Rydberg blockade on a 15-site patch of the honeycomb lattice, at detuning Δ = 0

15 atoms sit on a triangular grid of spacing 1 (dots are empty):
   .   1   2   .   .
 3   4   .   5   6
   .   7   8   .   9
10  11   .  12  13
   .  14  15   .   .
A radius of 1.9 blockades 43 pairs. No such pair may be doubly excited. In units of half the Rabi frequency, H = −Σ σˣᵢ − Δk on the allowed configurations, where k counts excited atoms and Δ = 0. Bound the lowest energy E₀.

Bounds, including those on Hψ/ψ, ⟨k⟩ and the cliques' levels, are rounded outwards (lower ones down, upper ones up). Widths come from the printed bounds.

Keeping the blockade only inside the cliques {1,3,4}, {2,5,6}, {7,10,11,14}, {8,12,13,15}, {9} enlarges the space, which can only lower the energy. Each clique is then a superatom whose drive grows as √size, with lowest level −√4 = −2, −√3 > −1.733 and −√1 = −1, so E₀ ≥ −2×2 − 2×1.733 − 1 = −8.466.

Off-diagonal elements are ≤ 0, so E₀ ≥ min Hψ/ψ for any ψ > 0 (Barta). The N(k) configurations with k excitations leave at most F(k) atoms free to be excited. Take ψ = 0.52ᵏ. Then Hψ/ψ (last column) is lowest for an excited set that leaves the most free:
k | N | such a set | its free atoms | F | −k/0.52 − 0.52F ≥
0 | 1 | {} | {1…15} | 15 | −7.8
1 | 15 | {3} | {2,5,6,8,9,11…15} | 10 | −7.13
2 | 62 | {1,10} | {6,8,9,12,13,15} | 6 | −6.97
3 | 80 | {2,3,9} | {11,14,15} | 3 | −7.33
4 | 24 | {1,6,10,12} | {} | 0 | −7.7
So this ψ gives E₀ ≥ −7.80. From above, ψ = 0.45ᵏ weights the rows by N×0.2025ᵏ ≈ 1, 3.04, 2.54, 0.664, 0.0404. The unrounded weights give ⟨k⟩ ≥ 1.410, so E₀ ≤ −(2/0.45)⟨k⟩ ≤ −6.26.

Now let ψ be any function of k. Barta gives E₀ ≥ −7.19 if every ratio r(k) = ψ(k+1)/ψ(k) has F(k)r(k) ≤ 7.19 − k/r(k−1). Rounding each down:
  r(0) = 7.19/15 → 0.479
  r(1) = (7.19 − 1/0.479)/10 → 0.51
  r(2) = (7.19 − 2/0.51)/6 → 0.544
  r(3) = (7.19 − 3/0.544)/3 → 0.558
and finally 7.19 − 4/0.558 ≈ 0.022 ≥ 0. This is a tridiagonal eigenproblem with squared off-diagonals (k+1)F(k) = 15, 20, 18, 12. Rayleigh's upper bound replaces F(k) by its mean (k+1)N(k+1)/N(k), giving 15, 2²×62/15 ≈ 16.5, 3²×80/62 ≈ 11.6, 4²×24/80 ≈ 4.80.

Or each excited atom brings its own factor:
atoms | neighbours | factor | true occupation ≈
3, 10 | 3: {1,4,7,10} | 0.52 | 0.16
9 | 9: {5,6,12,13} | 0.63 | 0.17
1, 14 | 1: {2,3,4,5,7} | 0.52 | 0.11
2, 15 | 2: {1,4,5,6,8} | 0.52 | 0.14
6, 13 | 6: {2,5,8,9,13} | 0.52 | 0.10
4, 11 | 4: {1,2,3,7,8,11} | 0.52 | 0.09
5, 12 | 5: {1,2,6,7,8,9,12} | 0.52 | 0.07
7 | 7: {1,3,4,5,8,10,11,12,14} | 0.44 | 0.03
8 | 8: {2,4,5,6,7,11,12,13,15} | 0.44 | 0.04
Of the 182 configurations, none is worse than the first of these three:
  none excited, all free: −12×0.52 − 2×0.44 − 0.63 ≥ −7.750
  {2,7,9,15} excited, none free: −2/0.52 − 1/0.44 − 1/0.63 ≥ −7.707
  {1,8,9,10} excited, none free: −2/0.52 − 1/0.44 − 1/0.63 ≥ −7.707
So E₀ ≥ −7.750, against −7.80 with one factor.

Barta's and Rayleigh's bounds, each optimized separately, with parameters counted after symmetry and widths relative to the 6.4056 that driving provably gains:
  ψ(k), from the two tridiagonal eigenvalues (4 parameters): [−7.1860, −6.3053], 14%
  a factor per excited atom (9 parameters): [−7.7238, −6.3624], 21%
  × a function of k (12 parameters): [−6.9395, −6.3789], 8.8%
  × a factor per free atom (21 parameters): [−6.5157, −6.4040], 1.7%
  × pair factors at distance 2 in the blockade graph (42 parameters): [−6.4576, −6.4047], 0.83%
  eigenvector (all 182 configurations): [−6.4057, −6.4056]

Eigenvectors also give E₀ ≥ −6.0264 at Δ = −0.25 and −6.8196 at 0.25. By concavity in Δ, the ground state's ⟨k⟩ lies between 4(6.4056 − 6.0264) = 1.5168 and 4(6.8196 − 6.4056) = 1.656.